Energy bounds for the spin-½ XX–Ising chain with bonds from the substitution A → AAB, B → BBA

An infinite chain has spins Sₙ of length ½ (ħ = 1). A bond of type A adds 0.75 (SˣₙSˣₙ₊₁ + SʸₙSʸₙ₊₁) to H, and one of type B adds SᶻₙSᶻₙ₊₁. The letters are those of the infinite word that A → AAB, B → BBA generates. Bound the ground-state energy per site, e.

Bounds are rounded outwards (lower ones down, upper ones up). Gaps come from the printed bounds.

The word begins AABAABBBAAABAABBBABBABBA. The letter counts transform by [[2, 1], [1, 2]], with leading eigenvalue 3, so A and B have frequencies 1/2 and 1/2. Counting longer words in the substituted ones gives theirs likewise. Share each term equally among the windows of three spins that hold it. H is the sum of the windows' operators, so e is at least the mean of their lowest levels.

bonds | frequency | operator | lowest level
AA | 1/4 | 0.375 (Sˣ₁Sˣ₂ + Sʸ₁Sʸ₂) + 0.375 (Sˣ₂Sˣ₃ + Sʸ₂Sʸ₃) | −3√2/16 ≈ −0.2652
AB | 1/4 | 0.375 (Sˣ₁Sˣ₂ + Sʸ₁Sʸ₂) + 0.5 Sᶻ₂Sᶻ₃ | −√13/16 ≈ −0.2253
BA | 1/4 | 0.5 Sᶻ₁Sᶻ₂ + 0.375 (Sˣ₂Sˣ₃ + Sʸ₂Sʸ₃) | −√13/16 ≈ −0.2253
BB | 1/4 | 0.5 Sᶻ₁Sᶻ₂ + 0.5 Sᶻ₂Sᶻ₃ | −0.25

So e ≥ −0.2415.

On four spins equal shares give −0.2398. Shares may depend on the word, if they still add up along the chain. These optimized and rounded ones do better:

bonds | frequency | operator | lowest level
AAA | 1/12 | 0.2 (Sˣ₁Sˣ₂ + Sʸ₁Sʸ₂) + 0.4 (Sˣ₂Sˣ₃ + Sʸ₂Sʸ₃) + 0.15 (Sˣ₃Sˣ₄ + Sʸ₃Sʸ₄) | −√113/40 ≈ −0.2658
AAB | 1/6 | 0.2 (Sˣ₁Sˣ₂ + Sʸ₁Sʸ₂) + 0.4 (Sˣ₂Sˣ₃ + Sʸ₂Sʸ₃) + 0.4 Sᶻ₃Sᶻ₄ | −0.2681
ABA | 1/12 | 0.2 (Sˣ₁Sˣ₂ + Sʸ₁Sʸ₂) + 0.2 Sᶻ₂Sᶻ₃ + 0.25 (Sˣ₃Sˣ₄ + Sʸ₃Sʸ₄) | −√85/40 ≈ −0.2305
ABB | 1/6 | 0.2 (Sˣ₁Sˣ₂ + Sʸ₁Sʸ₂) + 0.6 Sᶻ₂Sᶻ₃ | −√13/20 ≈ −0.1803
BAA | 1/6 | 0.4 Sᶻ₁Sᶻ₂ + 0.3 (Sˣ₂Sˣ₃ + Sʸ₂Sʸ₃) + 0.15 (Sˣ₃Sˣ₄ + Sʸ₃Sʸ₄) | −0.2183
BAB | 1/12 | 0.4 Sᶻ₁Sᶻ₂ + 0.3 (Sˣ₂Sˣ₃ + Sʸ₂Sʸ₃) + 0.4 Sᶻ₃Sᶻ₄ | −0.25
BBA | 1/6 | 0.6 Sᶻ₂Sᶻ₃ + 0.25 (Sˣ₃Sˣ₄ + Sʸ₃Sʸ₄) | −√61/40 ≈ −0.1953
BBB | 1/12 | Sᶻ₂Sᶻ₃ | −0.25

So e ≥ −0.2267.

From above, cut the chain into blocks in symmetrized ground states, so that cut bonds average to zero. For example, open blocks have ground energies −0.375 for A, −0.250 for B, −0.839 for AAA, −0.706 for AAB, −0.791 for ABA, −0.701 for ABB, −0.625 for BAB and −0.750 for BBB. Optimized cuts give e ≤ −0.157 for blocks of up to 2 spins, −0.183 for 4, −0.196 for 6, −0.199 for 8, −0.203 for 10, −0.2061 for 12 and −0.2072 for 14. With up to six, the main blocks are AABBB (28% of the spins), BBABB (22%) and BBAAA (15%). After 6 substitutions A and B become blocks of 729 and 729 spins that tile the chain with the frequencies of A and B. On them, matrix-product states of bond dimension 16 have energies of at most −156.34 and −156.32, so the mean energy over the mean length gives e ≤ −0.21444.

In the optimized lower bounds below, each window may pass to the next any operator on their common spins, which can beat the shares printed above. A gap is the distance to −0.21444, as a fraction of |e| ≈ 0.21444.

spins | words | equal shares | gap | optimized | gap | time
3 | 4 | −0.2415 | 13% | −0.2415 | 13% | 0.2 s
4 | 8 | −0.2398 | 12% | −0.2233 | 4.1% | 0.6 s
5 | 12 | −0.231 | 7.7% | −0.2178 | 1.6% | 2 s
6 | 16 | −0.229 | 6.8% | −0.21538 | 0.44% | 5 s

Hence −0.21538 ≤ e ≤ −0.21444. The lower bound comes from the optimized windows of six spins in this table, by a separate certificate that is not printed.